Anisotropic chiral Rabi model with a cross-Kerr term: third level of a sector

A doublet (σz = ±1, σ₊ = σ₋† = |↑⟩⟨↓|) couples to untruncated oscillators a and b. In units of a's quantum,
H = a†a + b†b + 0.05a†a b†b + (aσ₊ + a†σ₋) + 0.8(b†σ₊ + bσ₋).
Enclose the third-lowest eigenvalue E among the states that H connects to |0,0,↓⟩ (no quanta in a, none in b).

Bounds are rounded outwards (lower ones down, upper ones up). Gaps come from the printed numbers.

aσ₊ annihilates |0,0,↓⟩, and b†σ₊ and a†σ₋ alternately generate |0,0,↓⟩, |0,1,↑⟩, |1,1,↓⟩, |1,2,↑⟩, |2,2,↓⟩, …. In this chain d(n) = ⟨n|H|n⟩ and β(n) = ⟨n−1|H|n⟩², counting sites from 0.
|j,j,↓⟩: d(2j) = j + j + 0.05j² = 0.05j² + 2j, β(2j) = j.
|j,j+1,↑⟩: d(2j+1) = j + (j+1) + 0.05j(j+1) = 0.05j² + 2.05j + 1, β(2j+1) = 0.64(j+1).
Thus d = 0, 1, 2.05, 3.1, 4.2, 5.3, 6.45, 7.6, … and β = 0, 0.64, 1, 1.28, 2, 1.92, 3, 2.56, ….

For any weight q > 0, a link can lower the energy by at most qψ(n)² + (β/q)ψ(n−1)², by a completed square. So H ≥ diag R, with R(n) = d(n) − q(n) − β(n+1)/q(n+1) and q(0) = 0. For the tail, q(2j) = 1.25j and q(2j+1) = 0.8(j+1) give
R(2j) = 0.05j² + 2j − 1.25j − 0.8 = 0.05j² + 0.75j − 0.8,
R(2j+1) = 0.05j² + 2.05j + 1 − 0.8(j+1) − 0.8 = 0.05j² + 1.25j − 0.6.
Beyond site 8, R(n) ≥ R(10) = 4.2 ≥ x = 1.679, so there the pivots of H − x, eliminated inwards by p(n) = d(n) − x − β(n+1)/p(n+1), are at least q(n). From q(9) = 4, rounding down:
p(8): 7.121 − 3.2/4 → 6.321
p(7): 5.921 − 4/6.321 → 5.288
p(6): 4.771 − 2.56/5.288 → 4.286
p(5): 3.621 − 3/4.286 → 2.921
p(4): 2.521 − 1.92/2.921 → 1.863
p(3): 1.421 − 2/1.863 → 0.347
p(2): 0.371 − 1.28/0.347 → −3.318
p(1): −0.679 + 1/3.318 → −0.378
p(0): −1.679 + 0.64/0.378 → 0.014
With two negative pivots, Sylvester's law of inertia allows at most two levels below x, so E ≥ 1.679.

Cutting the chain after site 8 can only raise each level (Ritz). At x = 1.681, rounding up:
p(8): 7.119 → 7.119
p(7): 5.919 − 4/7.119 → 5.358
p(6): 4.769 − 2.56/5.358 → 4.292
p(5): 3.619 − 3/4.292 → 2.921
p(4): 2.519 − 1.92/2.921 → 1.862
p(3): 1.419 − 2/1.862 → 0.345
p(2): 0.369 − 1.28/0.345 → −3.341
p(1): −0.681 + 1/3.341 → −0.381
p(0): −1.681 + 0.64/0.381 → −0.001
Three are negative, so E < 1.681.

Likewise, with more digits and enough sites to converge, for levels 1 to 4:
level | uncoupled | lower | upper
1 | 0 | −0.5709 | −0.5708
2 | 1 | 0.6290 | 0.6291
3 | 2.05 | 1.6805 | 1.6806
4 | 3.1 | 2.7891 | 2.7892
Levels 2 and 3 stay at least 1.05 apart.

Levels 2 to 4 have the mean spacing D ≈ 1.08. Each row is a separate certificate, whose pivots keep more digits than the worked ones.
last site kept | lower (pivots) | upper (chain cut there) | gap/D | time
2 | 0.70 (tail) | 2.73 | 1.9 | 3 ms
3 | 0.90 (tail) | 2.09 | 1.1 | 3 ms
5 | 1.676 | 1.704 | 0.026 | 3 ms
7 | 1.68037 | 1.68084 | 4.4e-4 | 4 ms
9 | 1.6805098 | 1.6805121 | 2.1e-6 | 4 ms
11 | 1.6805105939 | 1.6805105988 | 4.5e-9 | 4 ms
(tail): set by the least R further out.

The uncertified eigenvector's largest weights are 34% on |0,1,↑⟩, 32% on |1,2,↑⟩ and 19% on |2,2,↓⟩, with ⟨a†a⟩ ≈ 0.832, ⟨b†b⟩ ≈ 1.53 and ⟨σz⟩ ≈ 0.401.